The Hartree–Fock weight in the phenylthiyl radical, from energy moments

The phenylthiyl radical, C₆H₅S, is the planar ring C(S)–CH–CH–CH–CH–CH, numbered 1 to 6 in that order, with S7 on C1. The ring atoms lie on a circle in the yz plane, with z pointing from its centre to C1 and numbers increasing from +z towards +y, and outside bonds are radial. Its bonds, and their symmetric copies, are C1–C2 = 1.42, C2–C3 = 1.39, C3–C4 = 1.40, C1–S7 = 1.73 and C–H = 1.09 Å. Ĥ is the Coulomb Hamiltonian of 7 π electrons (50 more are frozen) in 7 orbitals: π₁² π₂² π₃² π₄¹ of Hartree–Fock (ROHF) in cc-pVDZ, and the 3 virtual π combinations closest to the STO-3G space. Its rounded integrals define a finite-basis problem, not the continuum one. Energies are in mEh, with totals counted from E(ROHF) = −627.650 Eh. The spin-averaged Fock levels are π₁ −520 (21% on C1), π₂ −377, π₃ −351, π₄ −177 (87% on S7), π₅ 224 (34% on C4), π₆ 230 and π₇ 447. Percentages are uncertified weights of orbitals on atoms and, below, of vectors in excitations i → a of the ROHF determinant (only the largest are listed).

ψ is the lowest of 404 ²B₁ states (in C₂v), with energy E₀. Bound w = |⟨Φ|ψ⟩|², for the ROHF determinant Φ, from its Lanczos coefficients a_k (diagonal) and b_k, which encode its energy moments, and a sharp floor under the second level. Bounds are rounded outwards. Widths are taken from the printed bounds; other table entries, intermediate steps and diagnostics use unrounded values.

As exceptions, (V/D)², the share of the variance and the share of the slack come from the printed numbers.

The second ²B₁ level (46% π₂ → π₄), rounded down, is β = 70. A verified Cholesky factorization of Ĥ − β plus a rank-one term proves that only ψ lies below it (this step needs the whole matrix, and is not timed below). So w is Φ's whole weight below 70. These are the heaviest excitations in ψ, each with the norm V and mean energy D of its part of ĤΦ, and the first-order weight (V/D)² (all uncertified):
excitation | coupling V | energy D | (V/D)² | weight in ψ
π₂ π₃ → π₅ π₆ | 91 | 801 | 0.013 | 0.018
π₃² → π₆² | 80 | 675 | 0.014 | 0.016
π₂² → π₅² | 73 | 731 | 0.010 | 0.013
π₂ → π₅ | 24 | 334 | 0.0052 | 0.010
π₁ π₃ → π₆ π₇ | 80 | 1204 | 0.0044 | 0.010

Their V² make up 54% of the variance, b₁² = 224.12². With a₁ = 0, Cantelli's inequality gives w ≥ 70²/(70² + 224.12²) ≈ 0.088. Next, a₂ = 833.38, so the Ritz values are 416.69 ∓ √(416.69² + 224.12²) = −56.45 and 889.83. As E₀ is below the first, averaging (Ĥ − 889.83)² in Φ gives w ≤ (224.12² + 889.83²)/946.28² ≈ 0.941 (Gauss). For the other side, the pivots of the Lanczos matrix minus β start from d₁ = −70, with d₂ = 833.38 − 70 + 224.12²/70 = 1480.9. Closing the chain with a* = β + b₂²/d₂ = 70 + 385.80²/1480.9 = 170.5 makes β an eigenvalue, with the levels −116.5, 70 and 1050.4 (Gauss–Radau) and the lowest eigenvector (1, −0.5197, 0.6987). No spectrum with these moments has less weight below β (Chebyshev–Markov–Stieltjes), so w ≥ 1/(1 + 0.5197² + 0.6987²) ≈ 0.568.

Repeating this for 10 steps (0.8 ms to find a_k and b_k), the lowest levels also enclose E₀ (Lehmann, Ritz). The last column uses the uncertified w = 0.8953:
k | a_k | b_k | d_k | a* | E₀ ≥ | E₀ ≤ | w ≥ | w ≤ | width/(1 − w)
1 | 0 | 224 | −70 | −648 | −717.6 | 0 | 0.088 | 1 | 8.7
2 | 833 | 386 | 1481 | 171 | −116.5 | −56.4 | 0.568 | 0.941 | 3.6
3 | 1163 | 613 | 993 | 449 | −79.5 | −64.6 | 0.780 | 0.917 | 1.3
4 | 1645 | 694 | 1196 | 472 | −70.5 | −66.7 | 0.863 | 0.907 | 0.42
5 | 1468 | 649 | 996 | 493 | −68.4 | −67.3 | 0.888 | 0.903 | 0.14
6 | 1132 | 774 | 638 | 1009 | −68.09 | −67.59 | 0.8922 | 0.9001 | 0.075
7 | 1575 | 602 | 566 | 709 | −67.98 | −67.78 | 0.8939 | 0.8976 | 0.035
8 | 1598 | 844 | 888 | 871 | −67.932 | −67.845 | 0.8947 | 0.8967 | 0.019
9 | 1437 | 721 | 566 | 990 | −67.918 | −67.880 | 0.89507 | 0.89599 | 0.0088
10 | 1620 | 752 | 630 | 967 | −67.913 | −67.896 | 0.89519 | 0.89561 | 0.0040

At k = 3, 84% of the slack is in the lower bound, whose spectrum puts 0.16 at 70. The true second level has 0.0082, and the heaviest excited levels have 0.0082 at 71 (46% π₂ → π₄), 0.0087 at 381 (25% π₂ → π₅) and 0.026 at 501 (18% π₂ π₃ → π₅ π₆), uncertified. Lowering β to 1 or −40 would leave w ≥ 0.550 or 0.148. Knowing E₀ = −67.91 would give Eckart's w ≥ 70/137.91 ≈ 0.507, and Gordon's w ≤ 1/(1 + (67.91/224.12)²) ≈ 0.916, and then [0.841, 0.903] at k = 2, [0.882, 0.900] at k = 3 and [0.8922, 0.8975] at k = 4.